Grand potential of free fermions on the face-centred cubic lattice with two types of bond at T = 1/2

The infinite face-centred cubic lattice has a site at each integer (r₁,r₂,r₃). Sites that differ by (1,0,0), (0,1,0) or (0,0,1) share a bond of type 1, and those that differ by (1,−1,0), (1,0,−1) or (0,1,−1) share a bond of type 2. Spinless fermions hop with the one-particle matrix h, whose elements are −2 on type 1 and −1 on type 2, with site energies 1 measured from the chemical potential. With Boltzmann's constant 1, bound W = 1/2 − T ln 2 − Ω, where Ω is the grand potential per site.

Bounds are rounded outwards (lower ones down, upper ones up), and the gaps between them come from the printed numbers.

Over h's eigenvalues ε, Ω = ⟨ε⟩/2 − T⟨ln 2cosh(ε/2T)⟩. So W is the mean of g(x) = (1/2) ln cosh(√x) over the spectrum of x = h². As a sum of T ln(1 + x/ν²) over Matsubara frequencies ν, g has derivatives of alternating sign. The largest absolute row sum of h is 19, so x ≤ 361.

Summing the squares in a row of hᵏ gives the diagonal of h²ᵏ.
h²: 6×2² + 7×1² = 31; h⁴: 31² + 18×8² + 24×4² + 6×2² + 6×1² = 2527; h⁶: 6×162² + 6×108² + 65² + 6×60² + 14×48² + 12×42² + 18×36² + 6×27² + 12×24² + 12×18² + 18×12² + 6×8² + 12×6² + 12×3² + 6×1² = 348721.

For k = 0, 1, …, the moments mₖ = ⟨xᵏ⟩ begin 1, 31, 2527, 348721, 63520255, 13173591121, 2922519666001. The means of (361 − x)xᵏ begin 330, 8664, 563526, 62368026, 9757220934, 1833146728680.

A Gauss, Radau or Lobatto rule replaces the spectrum by a few weighted nodes with the same moments up to order K, fixing none, one or both ends of x's range as nodes. The others are the roots of a polynomial that is orthogonal under the weight which vanishes at those ends. The rule integrates a Hermite interpolant of g, whose remainder has one sign, so rules with a node at 0 give lower bounds and the others upper bounds.
K = 1: Lobatto gives (330/361) g(0) + (31/361) g(361), so W ≥ 0.786.
   Gauss gives g(31), so W ≤ 2.438.
K = 2: Radau gives 0.6197 g(0) + (961/2527) g(2527/31), so W ≥ 1.584.
   Radau gives 0.9858 g(1444/55) + (87/6137) g(361) ≈ 2.184 + 0.130, so W ≤ 2.314.
K = 3: Lobatto gives 0.5451 g(0) + 0.45008 g(65.042) + 0.004780 g(361) ≈ 0 + 1.6589 + 0.0438, so W ≥ 1.702.
   Gauss, from the roots of 261x² − 45064x + 737437, gives 0.906687 g(18.3048) + 0.093313 g(154.35) ≈ 1.6254 + 0.5473, so W ≤ 2.173.
K = 4: Radau, from the roots of x² − 245.88x + 8793.8, gives 0.4206 g(0) + 0.5427 g(43.44) + 0.03667 g(202.4) ≈ 0 + 1.600 + 0.248, so W ≥ 1.848.
   Radau, from the roots of x² − 141.56x + 2009.0, gives 0.8670 g(16.00) + 0.13119 g(125.56) + 0.001817 g(361) ≈ 1.4337 + 0.6895 + 0.0166, so W ≤ 2.140.

Gaps are relative to the last row's midpoint, W ≈ 1.99, and some odd K are skipped.
K | W ≥ | W ≤ | gap/W
5 | 1.874 | 2.078 | 10%
6 | 1.914 | 2.061 | 7.4%
7 | 1.925 | 2.034 | 5.5%
8 | 1.947 | 2.027 | 4.0%
10 | 1.965 | 2.012 | 2.4%
12 | 1.974 | 2.002 | 1.4%
14 | 1.979 | 1.996 | 0.85%
These rules and 14 exact moments took 0.2 s. The high-temperature series begins 31/4 − 2527/24 + 348721/90 − 215968867/1008 ≈ −210478, with growing terms. Over a range of T, K = 8 gives:
T | W ≥ | W ≤
2 | 1.2976 | 1.2988
1 | 1.704 | 1.726
1/2 | 1.947 | 2.027
1/4 | 2.071 | 2.198
1/8 | 2.133 | 2.285

The derivatives of ½√x tanh(√x/2T) and of √x alternate too. At K = 14, the first gives the energy −1.810 ≤ ⟨H − μN⟩ ≤ −1.758 per site, hence for the entropy s = (⟨H − μN⟩ − Ω)/T, 0.03 ≤ s ≤ 0.17. The second gives −1.835 ≤ Ω ≤ −1.760 at T = 0.